A quantum dot of 18 unit cubes in two layers

Layer 1:
A B · ·
C D E ·
F G H I

Layer 2:
· J K ·
L M N ·
O P Q R

Layers are stacked along z, with x to the right and y up the page. Bound the lowest eigenvalue λ of the continuum −∇² in the union of A to R, with ψ = 0 on its surface. How is the kinetic energy shared between the directions?

Bounds, including the ranges in percent, are rounded outwards (lower ones down, upper ones up). Gaps and those ranges come from the printed bounds.

Enlarging the dot lowers λ, so the enclosing 4×3×2 box gives λ ≥ π²(1/16 + 1/9 + 1/4) ≥ 4.180. The ball of the same volume 18, with a radius just under 1.6258, lies lower too (Faber–Krahn), so λ ≥ π²/1.6258² ≥ 3.733. Along a wall-to-wall chord of length ℓ, the kinetic energy is at least π²/ℓ² per unit probability. Summed over the axis-parallel chords through a point, 1/ℓ² is 1/16 + 1/9 + 1/4 = 61/144 in F, G, P and Q; 1/9 + 1/9 + 1/4 = 17/36 in C, D, M and N; 1/16 + 1/4 + 1/4 = 9/16 in H and O; 1/9 + 1/4 + 1/4 = 11/18 in B, E, J and L; 1/16 + 1/4 + 1 = 21/16 in I and R; 1/9 + 1/4 + 1 = 49/36 in A and K. So λ ≥ 61π²/144 ≥ 4.180.

A plane section, which costs at least its own lowest level (certified separately), can replace two of the chords. Each cube then pays for its section and for the chord normal to it.

normal | sections and their lower bounds | a cheapest cube | λ ≥
x | BDGJMP 3.56; ACFLO, EHKNQ 4.69; IR 12.33 | G: 3.56 + π²/16 | 4.17
y | FGHIOPQR 3.08; CDELMN 3.56; ABJK 8.58 | F: 3.08 + π²/9 | 4.17
z | JKLMNOPQR 2.67; ABCDEFGHI 2.69 | J: 2.67 + π²/4 | 5.13

The inscribed 3×2×2 box CDEFGHLMNOPQ gives λ ≤ 11π²/18 ≤ 6.032. A better trial state mixes the normalized ground states of four boxes, each extended by zero: u₁ on CDEFGHLMNOPQ (3×2×2, level 6.032), u₂ on ABCDFG (2×3×1, level 13.44), u₃ on BDGJMP (1×3×2, level 13.44) and u₄ on JKMNPQ (2×3×1, level 13.44). Where they overlap, (∫uᵢuⱼ, ∫∇uᵢ·∇uⱼ) is (0.394, 1.84) for u₁u₂ and u₁u₄; (0.580, 2.71) for u₁u₃; (0.360, 2.18) for u₂u₃ and u₃u₄. These are rounded to the safe side, and ψ = 20u₁ + u₂ + 2u₃ + u₄ has ∫ψ² ≥ 486.8 and ∫|∇ψ|² ≤ 2874.88, so λ ≤ 5.906.

Hersch's method gives each shared face its own number p, and adds p∫ψ² over that face to the energy on one side and −p∫ψ² on the other, which changes nothing in total. Each cube then separates into intervals with these Robin coefficients at their ends (∞ at walls), and λ is at least the lowest cube's level. The table gives each interval's two coefficients and its ground state, with rounded constants and coordinates measured within the cube, and adds up the exact levels, each rounded down.

cube | x ends: ground state | y | z | level ≥
A | (∞, −1.6): sinh(1.43x) | (−1.7, ∞): sinh(1.55(1−y)) | (∞, ∞): sin(πz) | −2.04 − 2.42 + 9.86 = 5.40
B | (1.6, ∞): sin(2.20(1−x)) | (−1.6, ∞): sinh(1.43(1−y)) | (∞, 0): sin(πz/2) | 4.83 − 2.04 + 2.46 = 5.25
C | (∞, −0.7): sin(0.921x) | (0.3, 1.7): cos(1.20y − 0.24) | (∞, 0.3): sin(1.74z) | 0.84 + 1.44 + 3.03 = 5.31
D | (0.7, 0.8): cos(1.15x − 0.55) | (0.3, 1.6): cos(1.18y − 0.25) | (∞, 0): sin(πz/2) | 1.32 + 1.39 + 2.46 = 5.17
E | (−0.8, ∞): sin(0.759(1−x)) | (0.2, ∞): sin(1.69(1−y)) | (∞, −0.3): sin(1.35z) | 0.57 + 2.85 + 1.82 = 5.24
F | (∞, −0.6): sin(1.05x) | (∞, −0.3): sin(1.35y) | (∞, −0.1): sin(1.50z) | 1.10 + 1.82 + 2.26 = 5.18
G | (0.6, 0.4): cos(0.956x − 0.56) | (∞, −0.3): sin(1.35y) | (∞, 0): sin(πz/2) | 0.91 + 1.82 + 2.46 = 5.19
H | (−0.4, 2.7): sin(0.822(1−x) + 0.30) | (∞, −0.2): sin(1.43y) | (∞, 0): sin(πz/2) | 0.67 + 2.05 + 2.46 = 5.18
I | (−2.7, ∞): sinh(2.67(1−x)) | (∞, ∞): sin(πy) | (∞, 0.1): sin(1.63z) | −7.16 + 9.86 + 2.66 = 5.36
J | (∞, 1.6): sin(2.20x) | (−1.6, ∞): sinh(1.43(1−y)) | (0, ∞): cos(πz/2) | 4.83 − 2.04 + 2.46 = 5.25
K | (−1.6, ∞): sinh(1.43(1−x)) | (−1.7, ∞): sinh(1.55(1−y)) | (∞, ∞): sin(πz) | −2.04 − 2.42 + 9.86 = 5.40
L | (∞, −1): x | (0.5, ∞): sin(1.84(1−y)) | (−0.3, ∞): sin(1.35(1−z)) | 3.37 + 1.82 = 5.19
M | (1, 0.6): cos(1.18x − 0.70) | (0.3, 1.6): cos(1.18y − 0.25) | (0, ∞): cos(πz/2) | 1.38 + 1.39 + 2.46 = 5.23
N | (−0.6, ∞): sin(1.05(1−x)) | (0.1, 1.7): sin(1.09(1−y) + 0.57) | (0.3, ∞): sin(1.74(1−z)) | 1.10 + 1.19 + 3.03 = 5.32
O | (∞, −0.5): sin(1.17x) | (∞, −0.5): sin(1.17y) | (0.1, ∞): sin(1.63(1−z)) | 1.35 + 1.35 + 2.66 = 5.36
P | (0.5, 0.5): cos(0.960x − 0.48) | (∞, −0.3): sin(1.35y) | (0, ∞): cos(πz/2) | 0.92 + 1.82 + 2.46 = 5.20
Q | (−0.5, 2.6): sin(0.681(1−x) + 0.26) | (∞, −0.1): sin(1.50y) | (0, ∞): cos(πz/2) | 0.46 + 2.26 + 2.46 = 5.18
R | (−2.6, ∞): sinh(2.57(1−x)) | (∞, ∞): sin(πy) | (−0.1, ∞): sin(1.50(1−z)) | −6.61 + 9.86 + 2.26 = 5.51

Hence λ ≥ 5.17, set by D, which beats the planes' 5.13. Subdividing tightens this. Each row below uses the optimal p on its grid for the lower bound, and Rayleigh–Ritz with piecewise triquadratic functions for the upper one. Graded parts grow as 1:3:5 from both ends.

parts per side | numbers p | functions | lower | upper | gap/upper | time
1 | 30 | 65 | 5.24 | 5.58 | 6.1% | 20 ms
2 equal | 336 | 803 | 5.33 | 5.51 | 3.3% | 70 ms
4 equal | 3072 | 7751 | 5.403 | 5.488 | 1.5% | 1.0 s
4 graded | 3072 | 7751 | 5.425 | 5.482 | 1.0% | 1.0 s
6 graded | 10800 | 27755 | 5.449 | 5.479 | 0.55% | 9.5 s

Let T be the ground state's kinetic energy along one axis. Multiplying that term by t is the same as dividing lengths along the axis by √t, and the new level is at most 5.479 + (t − 1)T.

axis | t | lower | upper | hence
x | 0.64 | 4.987 | 5.042 | T ≤ 1.37
x | 1.44 | 5.919 | 5.978 | T ≥ 1.00
y | 0.64 | 4.782 | 4.820 | T ≤ 1.94
y | 1.44 | 6.147 | 6.226 | T ≥ 1.51
z | 0.64 | 4.497 | 4.554 | T ≤ 2.73
z | 1.44 | 6.542 | 6.598 | T ≥ 2.41

With 5.449 ≤ λ ≤ 5.479, T is 18% to 26% of λ along x (the best trial state has 21.3%), 27% to 36% of λ along y (the best trial state has 32.1%) and 43% to 51% of λ along z (the best trial state has 46.6%).